A ferromagnet with one antiferromagnetic bond on a graph of six sites and nine bonds

For spins ½, Dᵢⱼ = 1/4 − Sᵢ·Sⱼ projects a pair on its singlet. Up to which K is the polarized state, of energy 0, a ground state?
  (a) H = D₁₂ + D₂₃ + 4D₂₄ + 4D₃₄ + D₃₅ + D₃₆ + 4D₄₆ + D₅₆ − K·D₁₃
  (b) H = 4D₁₂ + D₁₃ + 2D₂₃ + 4D₂₄ + D₃₅ + 2D₃₆ + 4D₄₆ + 4D₅₆ − K·D₃₄
  (c) H = 2D₁₂ + D₁₃ + 2D₂₃ + 2D₂₄ + 2D₃₄ + D₃₅ + 2D₃₆ + 2D₄₆ − K·D₅₆
  (d) H = D₁₂ + D₁₃ + D₂₄ + 2D₃₄ + D₃₅ + D₃₆ + D₄₆ + D₅₆ − K·D₂₃

Bounds are rounded outwards (lower ones down, upper ones up).

(a) By the octopus inequality of Caputo, Liggett and Richthammer, a star of positive couplings obeys Σᵢ JᵢDₖᵢ ≥ Σ JᵢJⱼDᵢⱼ/ΣJ, summed over the pairs of its ends, just as a star of conductances equals a mesh. Remove sites 5, 6, 4 and 2 in turn:
  D₃₅ + D₅₆ ≥ (1/2)D₃₆, making (3/2)D₃₆
  (3/2)D₃₆ + 4D₄₆ ≥ (12/11)D₃₄, making (56/11)D₃₄
  4D₂₄ + (56/11)D₃₄ ≥ (56/25)D₂₃, making (81/25)D₂₃
  D₁₂ + (81/25)D₂₃ ≥ (81/106)D₁₃
So H ≥ (81/106 − K)D₁₃, whatever the number of flipped spins.

One flipped spin with amplitudes cᵢ has 2⟨ψ|Dᵢⱼ|ψ⟩ = (cᵢ − cⱼ)². Take the network's voltages, in reverse order: c₁ = 106, c₃ = 0,
  c₂ = (25c₁ + 81c₃)/106 = 25
  c₄ = (11c₂ + 14c₃)/25 = 11
  c₆ = (3c₃ + 8c₄)/11 = 8
  c₅ = (c₃ + c₆)/2 = 4
Then 2⟨ψ|H|ψ⟩ = 81² + 25² + 4·14² + 4·11² + 4² + 8² + 4·3² + 4² − 106²K = 8586 − 11236K. The threshold is exactly K = 81/106 ≈ 0.7642.

Subtracting the mean of c leaves this unchanged, and makes the squared norm 12062 − 154²/6 = 24328/3. At K = 1, then, the ground-state energy is at least 81/106 − 1 = −25/106 ≥ −0.2359 and at most (8586 − 11236)/(2·(24328/3)) ≤ −0.1633. Numerically (uncertified) it is −0.167.

(b) Remove sites 1, 2, 5 and 6 in turn:
  4D₁₂ + D₁₃ ≥ (4/5)D₂₃, making (14/5)D₂₃
  (14/5)D₂₃ + 4D₂₄ ≥ (28/17)D₃₄
  D₃₅ + 4D₅₆ ≥ (4/5)D₃₆, making (14/5)D₃₆
  (14/5)D₃₆ + 4D₄₆ ≥ (28/17)D₃₄, making (56/17)D₃₄
So H ≥ (56/17 − K)D₃₄.

The voltages are c₃ = 17, c₄ = 0,
  c₆ = (7c₃ + 10c₄)/17 = 7
  c₅ = (c₃ + 4c₆)/5 = 9
  c₂ = (7c₃ + 10c₄)/17 = 7
  c₁ = (4c₂ + c₃)/5 = 9
Then 2⟨ψ|H|ψ⟩ = 4·2² + 8² + 2·10² + 4·7² + 8² + 2·10² + 4·7² + 4·2² − 17²K = 952 − 289K. The threshold is exactly K = 56/17 ≈ 3.2941.

The squared norm becomes 549 − 49²/6 = 893/6. At K = 4, then, the ground-state energy is at least 56/17 − 4 = −12/17 ≥ −0.7059 and at most (952 − 1156)/(2·(893/6)) = −612/893 ≤ −0.6853. Numerically it is −0.687.

(c) Remove sites 1, 2, 4 and 3 in turn:
  2D₁₂ + D₁₃ ≥ (2/3)D₂₃, making (8/3)D₂₃
  (8/3)D₂₃ + 2D₂₄ ≥ (8/7)D₃₄, making (22/7)D₃₄
  (22/7)D₃₄ + 2D₄₆ ≥ (11/9)D₃₆, making (29/9)D₃₆
  D₃₅ + (29/9)D₃₆ ≥ (29/38)D₅₆
So H ≥ (29/38 − K)D₅₆.

The voltages are c₅ = 76, c₆ = 0,
  c₃ = (9c₅ + 29c₆)/38 = 18
  c₄ = (11c₃ + 7c₆)/18 = 11
  c₂ = (4c₃ + 3c₄)/7 = 15
  c₁ = (2c₂ + c₃)/3 = 16
Then 2⟨ψ|H|ψ⟩ = 2·1² + 2² + 2·3² + 2·4² + 2·7² + 58² + 2·18² + 2·11² − 76²K = 4408 − 5776K. The threshold is exactly K = 29/38 ≈ 0.7632.

The squared norm becomes 6702 − 136²/6 = 10858/3. At K = 1, then, the ground-state energy is at least 29/38 − 1 = −9/38 ≥ −0.2369 and at most (4408 − 5776)/(2·(10858/3)) = −1026/5429 ≤ −0.1889. Numerically it is −0.193.

(d) Remove sites 1, 5, 6 and 4 in turn:
  D₁₂ + D₁₃ ≥ (1/2)D₂₃
  D₃₅ + D₅₆ ≥ (1/2)D₃₆, making (3/2)D₃₆
  (3/2)D₃₆ + D₄₆ ≥ (3/5)D₃₄, making (13/5)D₃₄
  D₂₄ + (13/5)D₃₄ ≥ (13/18)D₂₃, making (11/9)D₂₃
So H ≥ (11/9 − K)D₂₃.

The voltages are c₂ = 18, c₃ = 0,
  c₄ = (5c₂ + 13c₃)/18 = 5
  c₆ = (3c₃ + 2c₄)/5 = 2
  c₅ = (c₃ + c₆)/2 = 1
  c₁ = (c₂ + c₃)/2 = 9
Then 2⟨ψ|H|ψ⟩ = 9² + 9² + 13² + 2·5² + 1² + 2² + 3² + 1² − 18²K = 396 − 324K. The threshold is exactly K = 11/9 ≈ 1.2222.

The squared norm becomes 435 − 35²/6 = 1385/6. At K = 2, then, the ground-state energy is at least 11/9 − 2 = −7/9 ≥ −0.7778 and at most (396 − 648)/(2·(1385/6)) = −756/1385 ≤ −0.5458. Numerically it is −0.614.